A ground-state mean from energy bounds: the cluster model in a field on a square

Each site has a spin ½ with Pauli matrices X, Y, Z, and a string is a product of these. Enclose ⟨O⟩ in any ground state, for
  (a) H = −3X₁Z₂Z₄ − 3Z₁X₂Z₃ − 3Z₂X₃Z₄ − 3Z₁Z₃X₄ − Y₁ − Y₂ − Y₃ − Y₄
    O = Y₁ + Y₂ + Y₃ + Y₄
  (b) H = −4X₁Z₂Z₄ − 4Z₁X₂Z₃ − 4Z₂X₃Z₄ − 4Z₁Z₃X₄ − Y₁ − Y₂ − Y₃ − Y₄
    O = Z₁X₂Z₃ + Z₂X₃Z₄
  (c) H = −4X₁Z₂Z₄ − 4Z₁X₂Z₃ − 4Z₂X₃Z₄ − 4Z₁Z₃X₄ − Y₁ − Y₂ − Y₃ − Y₄
    O = Y₁ + Y₂ + Y₃ + Y₄

Bounds are rounded outwards (lower ones down, upper ones up). Percentages come from the rounded numbers as printed.

(a) For an upper bound, take the state with Z₁X₂Z₃ = Z₁Z₃X₄ = X₁Z₂Z₄ = Z₂X₃Z₄ = 1. Only products of the fixed strings have nonzero means, so ⟨Y₁⟩ = ⟨Y₂⟩ = ⟨Y₃⟩ = ⟨Y₄⟩ = 0. This gives ⟨H⟩ = −3 − 3 − 3 − 3 = −12.

If K = H + λO has ⟨K⟩ ≥ L in every state, then in a ground state λ⟨O⟩ is at least L minus the trial energy.

For λ = 1, K = −3X₁Z₂Z₄ − 3Z₁X₂Z₃ − 3Z₂X₃Z₄ − 3Z₁Z₃X₄. On any set of mutually anticommuting strings P, Σ⟨P⟩² ≤ 1, because the operator Σ⟨P⟩P has the mean Σ⟨P⟩² and squares to that same number. These inequalities can be added with weights. The weighted sets
  1 × {Z₁X₂Z₃}
  1 × {Z₁Z₃X₄}
  1 × {X₁Z₂Z₄}
  1 × {Z₂X₃Z₄}
add up to ⟨X₁Z₂Z₄⟩² + ⟨Z₁X₂Z₃⟩² + ⟨Z₂X₃Z₄⟩² + ⟨Z₁Z₃X₄⟩² ≤ 4. By Cauchy–Schwarz, with each squared coupling divided by its coefficient in that sum,
  ⟨K⟩² ≤ 4·(9 + 9 + 9 + 9) = 144,
so ⟨O⟩ ≥ (−√144 + 12) ≥ 0.000.

For λ = −3/2, K = −3X₁Z₂Z₄ − 3Z₁X₂Z₃ − 3Z₂X₃Z₄ − 3Z₁Z₃X₄ − (5/2)Y₁ − (5/2)Y₂ − (5/2)Y₃ − (5/2)Y₄. The weighted sets
  1 × {Z₁X₂Z₃, Y₁}
  1 × {Z₁Z₃X₄, Y₃}
  1 × {Z₂X₃Z₄, Y₂}
  1 × {X₁Z₂Z₄, Y₄}
add up to ⟨X₁Z₂Z₄⟩² + ⟨Z₁X₂Z₃⟩² + ⟨Z₂X₃Z₄⟩² + ⟨Z₁Z₃X₄⟩² + ⟨Y₁⟩² + ⟨Y₂⟩² + ⟨Y₃⟩² + ⟨Y₄⟩² ≤ 4. By Cauchy–Schwarz,
  ⟨K⟩² ≤ 4·(9 + 9 + 9 + 9 + (25/4)/1 + (25/4)/1 + (25/4)/1 + (25/4)/1) = 244,
so ⟨O⟩ ≤ (√244 − 12)/(3/2) ≤ 2.414.

Hence 0.000 ≤ ⟨O⟩ ≤ 2.414, which is 30% of [−4, 4]. Numerically (uncertified) ⟨O⟩ ≈ 0.461.

(b) For an upper bound, take the state with Z₁X₂Z₃ = Z₁Z₃X₄ = X₁Z₂Z₄ = Z₂X₃Z₄ = 1. Then ⟨Y₁⟩ = ⟨Y₂⟩ = ⟨Y₃⟩ = ⟨Y₄⟩ = 0. This gives ⟨H⟩ = −4 − 4 − 4 − 4 = −16.

For λ = 4, K = −4X₁Z₂Z₄ − 4Z₁Z₃X₄ − Y₁ − Y₂ − Y₃ − Y₄. The weighted sets
  1 × {Z₁Z₃X₄, Y₁}
  1 × {Z₁Z₃X₄, Y₃}
  1 × {X₁Z₂Z₄, Y₂}
  1 × {X₁Z₂Z₄, Y₄}
add up to 2⟨X₁Z₂Z₄⟩² + 2⟨Z₁Z₃X₄⟩² + ⟨Y₁⟩² + ⟨Y₂⟩² + ⟨Y₃⟩² + ⟨Y₄⟩² ≤ 4. By Cauchy–Schwarz,
  ⟨K⟩² ≤ 4·(16/2 + 16/2 + 1 + 1 + 1 + 1) = 80,
so ⟨O⟩ ≥ (−√80 + 16)/4 ≥ 1.763.

From above we keep the trivial ⟨O⟩ ≤ 2.

Hence 1.763 ≤ ⟨O⟩ ≤ 2.000, which is 5.9% of [−2, 2]. Numerically ⟨O⟩ ≈ 1.979.

(c) For an upper bound, take the state with Z₁X₂Z₃ = Z₁Z₃X₄ = X₁Z₂Z₄ = Z₂X₃Z₄ = 1. Then ⟨Y₁⟩ = ⟨Y₂⟩ = ⟨Y₃⟩ = ⟨Y₄⟩ = 0. This gives ⟨H⟩ = −4 − 4 − 4 − 4 = −16.

For λ = 1, K = −4X₁Z₂Z₄ − 4Z₁X₂Z₃ − 4Z₂X₃Z₄ − 4Z₁Z₃X₄. The weighted sets
  1 × {Z₁X₂Z₃}
  1 × {Z₁Z₃X₄}
  1 × {X₁Z₂Z₄}
  1 × {Z₂X₃Z₄}
add up to ⟨X₁Z₂Z₄⟩² + ⟨Z₁X₂Z₃⟩² + ⟨Z₂X₃Z₄⟩² + ⟨Z₁Z₃X₄⟩² ≤ 4. By Cauchy–Schwarz,
  ⟨K⟩² ≤ 4·(16 + 16 + 16 + 16) = 256,
so ⟨O⟩ ≥ (−√256 + 16) ≥ 0.000.

For λ = −1, K = −4X₁Z₂Z₄ − 4Z₁X₂Z₃ − 4Z₂X₃Z₄ − 4Z₁Z₃X₄ − 2Y₁ − 2Y₂ − 2Y₃ − 2Y₄. The weighted sets
  1 × {Z₁X₂Z₃, Y₁}
  1 × {Z₁Z₃X₄, Y₃}
  1 × {Z₂X₃Z₄, Y₂}
  1 × {X₁Z₂Z₄, Y₄}
add up to ⟨X₁Z₂Z₄⟩² + ⟨Z₁X₂Z₃⟩² + ⟨Z₂X₃Z₄⟩² + ⟨Z₁Z₃X₄⟩² + ⟨Y₁⟩² + ⟨Y₂⟩² + ⟨Y₃⟩² + ⟨Y₄⟩² ≤ 4. By Cauchy–Schwarz,
  ⟨K⟩² ≤ 4·(16 + 16 + 16 + 16 + 4 + 4 + 4 + 4) = 320,
so ⟨O⟩ ≤ (√320 − 16) ≤ 1.889.

Hence 0.000 ≤ ⟨O⟩ ≤ 1.889, which is 24% of [−4, 4]. Numerically ⟨O⟩ ≈ 0.340.